The magnetization curve of the spin-(1, ½, ½) Heisenberg comb with two-spin teeth

Each cell n ∈ ℤ has spins aₙ, bₙ and cₙ of lengths 1, ½ and ½ (ħ = 1), and

H = H₀ − h Sᶻ_total, with H₀ = Σₙ [aₙ·aₙ₊₁ + aₙ·bₙ + 1.5 bₙ·cₙ].

Bound M, the ground state's Sᶻ per cell, for h ≥ 0.

Bounds on energies, M and h are rounded outwards (lower ones down, upper ones up). Widths come from the printed bounds.

Let e(h) be the ground-state energy per cell. At h = 3.2, the translates of

K = a₁·a₂ + a₁·b₁ + 1.5 b₁·c₁ − 2 aᶻ₁ − 1.2 aᶻ₂ − 3.2 bᶻ₁ − 3.2 cᶻ₁

add up to H. The lowest sectors of K begin at −3.830 for total Sᶻ = 0 (10 states), −5.068 for 1 (8), −5.2975 for 2 (4) and −4.525 for 3 (1). So e(3.2) ≥ −5.298.

Below, L ≤ e comes in the same way from clusters of up to eight spins, with the best added operator that cancels between translates. These are separate certificates, which are not printed, and L(3.2) = −5.076 improves on the bound from K. A matrix-product state with ⟨H₀⟩ ≤ ε and magnetization m (both rounded safely) gives e ≤ U = ε − hm, rounded up. Reversing all spins shows that M ≥ 0 for h > 0. A ground state at h is a trial state at h′, so (h′ − h)M ≤ U(h) − L(h′), and the best h′ on each side gives the last column. A cluster certificate proves M = 2 for h > 4.680.

h | ε | m | U | L | proved M
0 | −2.7402 | 0 | −2.7402 | −2.853 | within ±0.23
0.4 | −2.7137 | 0.0916 | −2.7503 | −2.865 | 0 to 0.38
0.8 | −2.6076 | 0.2661 | −2.8204 | −2.917 | 0 to 0.59
1.2 | −2.3967 | 0.4765 | −2.9685 | −3.054 | 0.12 to 0.80
1.6 | −2.1111 | 0.6803 | −3.1995 | −3.288 | 0.36 to 1.01
2 | −1.6752 | 0.9218 | −3.5188 | −3.603 | 0.58 to 1.25
2.4 | −1.1773 | 1.1489 | −3.9346 | −4.018 | 0.82 to 1.43
2.8 | −0.7331 | 1.3204 | −4.4302 | −4.544 | 1.03 to 1.57
3.2 | −0.3142 | 1.4602 | −4.9868 | −5.076 | 1.21 to 1.70
3.6 | 0.1125 | 1.5859 | −5.5967 | −5.686 | 1.31 to 1.78
4 | 0.5492 | 1.7009 | −6.2544 | −6.352 | 1.47 to 1.84
4.4 | 1.0513 | 1.8202 | −6.9575 | −7.019 | 1.58 to 1.92
4.8 | 1.875 | 2 | −7.725 | −7.725 | 2

The trial magnetization rises at every step of this grid until it saturates.

At h = 2.4, the rows 2 and 3.2 give (−3.603 + 3.9346)/0.4 ≤ M ≤ (−3.9346 + 5.076)/0.8. That interval depends on the cluster (a run of sites in the order a₁, b₁, c₁, a₂, …) as follows.

best of up to three clusters of each length, by the sum of both L | L(2) | L(3.2) | M(2.4) | width, as a part of saturation | time
a₁…a₂ | −3.961 | −5.298 | 0 to 1.71 | 86% | 0.1 s
a₁…b₂ | −3.896 | −5.266 | 0.09 to 1.67 | 79% | 0.2 s
a₁…c₂ | −3.888 | −5.265 | 0.11 to 1.67 | 78% | 0.2 s
a₁…a₃ | −3.607 | −5.078 | 0.81 to 1.43 | 31% | 1 s
first table (up to 8 spins) | −3.603 | −5.076 | 0.82 to 1.43 | 31% | 5 s

The rounded table can't prove an exactly flat plateau, but it limits how wide one can be. A state of magnetization M has ⟨H₀⟩ ≥ L + hM for every row of the first table. To be a ground state it must lie at or below every trial energy, which is possible only between the fields listed here for chosen values of M.

M | ⟨H₀⟩ ≥ | lowest h | highest h
0 | −2.853 | 0 | (−2.6076 + 2.853)/0.2661 ≤ 0.93
1 | −1.603 | (−1.603 + 2.1111)/(1 − 0.6803) ≥ 1.58 | (−0.7331 + 1.603)/(1.3204 − 1) ≤ 2.72